Four bosons on a ring with a well

Four bosons (ħ = m = 1) move in the continuum on a ring of circumference 8, with −4 ≤ x ≤ 4, in the potential v(x) = −0.5χ[−0.5, 0.5], where χ is 1 on its interval and 0 elsewhere. They have the Gaussian repulsion w(r) = 0.5 exp(−4r²) along the chord r = (8/π)|sin(πΔx/8)|. E is the lowest level without flux. What does a flux Φ of half a quantum do?

Bounds, including those on one-particle levels, are rounded outwards (lower ones down, upper ones up). Gaps come from the printed numbers.

The lowest one-particle levels are:
Φ | orbital | free wavenumber | energy to first order in v | certified at least
0 | 1 | 0 | 0 − 0.063 | −0.106
0 | 2, 3 | ±(1/4)π | 0.308 − 0.063 ± 0.056 | 0.205, 0.301
0 | 4, 5 | ±(1/2)π | 1.234 − 0.063 ± 0.040 | 1.142, 1.209
½ | 1, 2 | ±(1/8)π | 0.077 − 0.062 ± 0.061 | −0.081, 0.075
Dropping w gives E ≥ −4 × 0.106 = −0.424.

A preliminary trial state gives E ≤ −0.04. Bazley's inequality w ≥ P[P(w + c)⁻¹P]⁻¹P − c holds for any projection P and shift c > 0. If P keeps the orbital products with energy under the cutoff −0.04 + 6c, all others stay at or above −0.04, and a finite matrix gives the bound. Projected singly, the pairs in the orbitals (1,1,1,1), even or odd under exchange, would trade means for harmonic means:
pair | number | ⟨w⟩ | 1/⟨1/(w + 0.1)⟩ − 0.1
(1,1) even | 6 | 0.084 | 0.028
First order is about −0.424 + 6 × 0.084 ≈ 0.080. The cutoff 0.56 keeps seven states and gives −0.230. The best trial state's main configurations in the first eight orbitals have these uncertified weights.
orbitals | energy | in that matrix's lowest state | in the best trial state
(1,1,1,1) | −4 × 0.106 = −0.424 | 0.9343 | 0.8006
(1,1,1,2) | −3 × 0.106 + 0.205 = −0.113 | 0.0595 | 0.1756
(1,1,3,3) | −2 × 0.106 + 2 × 0.301 = 0.390 | 0.0034 | 0.0127
(1,2,2,2) | −0.106 + 3 × 0.205 = 0.509 | 0.0002 | 0.0026
(1,1,2,2) | −2 × 0.106 + 2 × 0.205 = 0.198 | 0.0025 | 0.0024
(1,1,4,4) | −2 × 0.106 + 2 × 1.142 = 2.072 | left out | 0.0012
(1,1,1,4) | −3 × 0.106 + 1.142 = 0.824 | left out | 0.0012
all others | – | 0.0001 | 0.0037

Rayleigh–Ritz gives upper bounds, and gaps are relative to w's effect, 0.372.
c | cutoff | states | lower | upper | gap | time
0.1 | 0.56 | 7 | −0.23 | −0.03 | 54% | 50 ms
0.3 | 1.76 | 28 | −0.15 | −0.04 | 30% | 60 ms
0.7 | 4.16 | 97 | −0.082 | −0.048 | 9.1% | 80 ms
1.5 | 8.96 | 330 | −0.0596 | −0.0509 | 2.3% | 0.16 s
3 | 17.96 | 1113 | −0.05283 | −0.05193 | 0.24% | 1.3 s
At the fixed cutoff 8.96, c = 0.075 gives −0.1232, c = 0.75 gives −0.0667, c = 1.5 gives −0.0596 and c = 1.65 gives only the omitted states' 8.96 − 6 × 1.65 = −0.94. Altogether −0.05283 ≤ E ≤ −0.05193.

The same method encloses the other state.
state | bound without w | main orbitals and weight | lower | upper | minus E
lowest level at Φ = ½ | −0.324 | (1,1,1,1), 68% | 0.2074 | 0.2088 | [0.25933, 0.26163]
The flux raises the ground state by between 0.25933 and 0.26163.

Other repulsions give:
w | ground state at Φ = 0 | at Φ = ½ | shift
0.05 exp(−4r²) | [−0.37221, −0.37212] | [−0.25425, −0.25411] | [0.11787, 0.11810]
0.125 exp(−4r²) | [−0.30645, −0.30607] | [−0.16098, −0.16036] | [0.14509, 0.14609]
0.25 exp(−4r²) | [−0.2112, −0.2100] | [−0.0207, −0.0186] | [0.1893, 0.1926]
0.75 exp(−4r²) | [0.0741, 0.0802] | [0.3557, 0.3624] | [0.2755, 0.2883]